Exactly solvable pieces for the mixed-spin (1/2, 1) Heisenberg model on a modulated star lattice, J = (1/3, 3/4, 1, −1)

Spins 1/2 (A sites) and 1 (B sites) sit on an infinite star lattice with a periodic pattern of couplings. Its 2D cell has six sites (A1 to A4, B1, B2), and A4(−1,0) is A4 shifted by (−1,0) cells. Each cell's nine bonds form four symmetry classes:
class 1, J₁ = 1/3: A1–A3, A2–A4 (making dimers)
class 2, J₂ = 3/4: A1–B1, A2–B2, A3–B1, A4–B2 (making three-site paths)
class 3, J₃ = 1: A1–A2, A3–A4(−1,0) (making dimers)
class 4, J₄ = −1: B1–B2(0,−1) (making dimers)
H = Σ J Sᵢ·Sⱼ counts each bond once, with ħ = 1. Bound the ground-state energy per site, e.

Decimal bounds are rounded outwards (lower ones down, upper ones up). Gaps and percentages come from the printed numbers.

Let cₖ be the mean of ⟨S·S⟩ over class k. The classes have 1/3, 2/3, 1/3 and 1/6 bonds per site, so e = (1/9)c₁ + (1/2)c₂ + (1/3)c₃ − (1/6)c₄. An operator inequality on a small piece, averaged over its symmetry copies, constrains c₁, c₂, c₃ and c₄ in any state. Minimizing e under such constraints gives a lower bound. A piece's sites are numbered as listed, and a sum of spins shares its letter with its quantum number.

Single bonds allow −3/4 ≤ c₁, c₃ ≤ 1/4 for spins 1/2 and 1/2, −1 ≤ c₂ ≤ 1/2 for spins 1/2 and 1 and −2 ≤ c₄ ≤ 1 for spins 1 and 1, so e ≥ −1, with the optimum c = (−3/4, −1, −3/4, 1).

Stars.
(a) On the two-arm star {A1, A2, B1}, K = S₂+S₃ and T = S₁+K give S₁·K = (1/2)T(T+1) − (1/2)K(K+1) − 3/8, with minimum −5/4 at (K, T) = (3/2, 1) (next −3/4 at (1/2, 0), then 1/4 at (1/2, 1)). Its bonds 1–3 (class 2) and 1–2 (class 3) give c₂ + c₃ ≥ −5/4, which the last optimum's −7/4 violates.
(b) The two-arm star {A1, A3, B1} has the levels of (a). Its bonds 1–2 (class 1) and 1–3 (class 2) give c₁ + c₂ ≥ −5/4, which the last optimum's −7/4 violates.
By c₂ ≥ −1, c₄ ≤ 1, (a) and (b), e = (1/18)c₂ + (1/6)(−c₄) + (1/3)(c₂ + c₃) + (1/9)(c₁ + c₂) ≥ −1/18 − 1/6 − 5/12 − 5/36 = −7/9, now at c = (−1/4, −1, −1/4, 1).

Simplices.
(c) On the triangle {A1, A3, B1}, T = S₁+S₂+S₃ gives S₁·S₂ + S₁·S₃ + S₂·S₃ = (1/2)T(T+1) − 7/4, with minimum −7/4 at T = 0 (next −3/4 at 1, then 5/4 at 2). Its bonds 1–2 (class 1) and 1–3, 2–3 (class 2) give c₁ + 2c₂ ≥ −7/4, which the last optimum's −9/4 violates.
The new optimum also rests on a piece of an earlier kind.
(d) On the three-arm star {A1, A2, A3, B1}, K = S₂+S₃+S₄ and T = S₁+K give S₁·K = (1/2)T(T+1) − (1/2)K(K+1) − 3/8, with minimum −3/2 at (K, T) = (2, 3/2) (next −1 at (1, 1/2), then 0 at (0, 1/2)). Its bonds 1–3 (class 1), 1–4 (class 2) and 1–2 (class 3) give c₁ + c₂ + c₃ ≥ −3/2, which the last optimum's −3/2 just meets.
By c₄ ≤ 1, (a), (d) and (c), e = (1/6)(−c₄) + (11/36)(c₂ + c₃) + (1/36)(c₁ + c₂ + c₃) + (1/12)(c₁ + 2c₂) ≥ −1/6 − 55/144 − 1/24 − 7/48 = −53/72, now at c = (−1/4, −3/4, −1/2, 1).

Pieces with weighted inner bonds.
(e) On the triangle {B1, A1, A3}, K = S₂+S₃ and T = S₁+K give S₁·K + 2S₂·S₃ = (1/2)T(T+1) + (1/2)K(K+1) − 5/2, with minimum −3/2 at (K, T) = (0, 1) and (1, 0) (next −1/2 at (1, 1), then 3/2 at (1, 2)). Its bonds 2–3 (class 1) and 1–2, 1–3 (class 2), counted with their weights, give 2c₁ + 2c₂ ≥ −3/2, which the last optimum's −2 violates.
By c₄ ≤ 1, (a), (c) and (e), e = (1/6)(−c₄) + (1/3)(c₂ + c₃) + (1/18)(c₁ + 2c₂) + (1/36)(2c₁ + 2c₂) ≥ −1/6 − 5/12 − 7/72 − 1/24 = −13/18, now at c = (1/4, −1, −1/4, 1).

Trial states give upper bounds.
Put A2, A4 and B1 down and A1, A3 and B2 up, reversing with each step along the second axis. Then 0 of 2, 4 of 4, 2 of 2 and 0 of 1 bonds are antiparallel, so c = (1/4, −1/2, −1/4, 1) and e ≤ −17/36 < −0.4722.
On each antiparallel bond, with i up and j down, now apply exp(−2iθ SˣᵢSʸⱼ), and write s = sin θ, u = cos θ. These gates commute, and a partner of spin S shortens a site's mean spin by u^(2S). Summing 2S over a site's partners gives m = 3 (A1, A2, A3, A4) and 2 (B1, B2). With g = uᵐ⁻¹, a gated bond's ⟨S·S⟩ is multiplied by gᵢgⱼ + s(gᵢ + gⱼ), and any other's by u^(2S) for each partner that its ends don't share:
  c₁ = (1/4)u²
  c₂ = −(1/2)u³ − (1/2)su − (1/2)su²
  c₃ = −(1/4)u⁴ − (1/2)su²
  c₄ = u⁴
At s = 0.32, c ≈ (0.2244, −0.7204, −0.3450, 0.8057) and e ≤ −0.5845.
Or isolate the triangles {B1, A1, A3} and {B2, A2, A4}, repeated in every cell. Rotation-averaged ground states make all other bonds vanish. On {B1, A1, A3}, K = S₂+S₃ and T = S₁+K give (3/4)S₁·K + (1/3)S₂·S₃ = (3/8)T(T+1) − (5/24)K(K+1) − 1, with minimum −17/12 at (K, T) = (1, 0). So e ≤ (−2 × 17/12)/6 = −17/36 < −0.4722.

Each row keeps the pieces above it, except in the last column. Gaps run from the exact fractions above to the −0.5845 of the gated state, relative to its magnitude.
pieces added | inequalities kept for these pieces (the strongest for each left side) | e ≥ | gap | e ≥ from these and single bonds
single bonds | 8 | −1.0000 | 71% | −1.0000
stars | 7 | −0.7778 | 33% | −0.7778
simplices | 1 | −0.7362 | 26% | −0.8889
pieces with weighted inner bonds | 8 | −0.7223 | 24% | −0.7223
The last column also rests on:
  3c₁ + 4c₂ + 3c₃ ≥ −4, from weights 3 (1–2, 1–3, 1–4) and 1 (3–4) on the tailed triangle {A1, A2, A3, B1}
  for simplices, e = (5/18)c₂ + (1/3)c₃ + (1/6)(−c₄) + (1/9)(c₁ + 2c₂) ≥ −5/18 − 1/4 − 1/6 − 7/36 = −8/9
  for pieces with weighted inner bonds, e = (2/9)(−c₁) + (1/18)c₂ + (1/6)(−c₄) + (1/9)(3c₁ + 4c₂ + 3c₃) ≥ −1/18 − 1/18 − 1/6 − 4/9 = −13/18
Of the inequalities kept in all rows together, ten aren't printed above, as no bound in the table needs them.

So −0.7223 ≤ e ≤ −0.5845. The gated state leaves slack 0.1943 in c₄ ≤ 1, 0.1846 in (a), 0.5336 in (c) and 0.5080 in (e). Multiplied by 1/6, 1/3, 1/18 and 1/36, that is 24%, 45%, 22% and 10% of the gap of 0.1378 (101% in all, owing to rounding). With e ≤ −0.5845, single bonds and the lettered inequalities force c₁ ≥ −0.533; c₂ ≤ −0.217; c₃ ≤ 0.164; c₄ ≥ 0.173.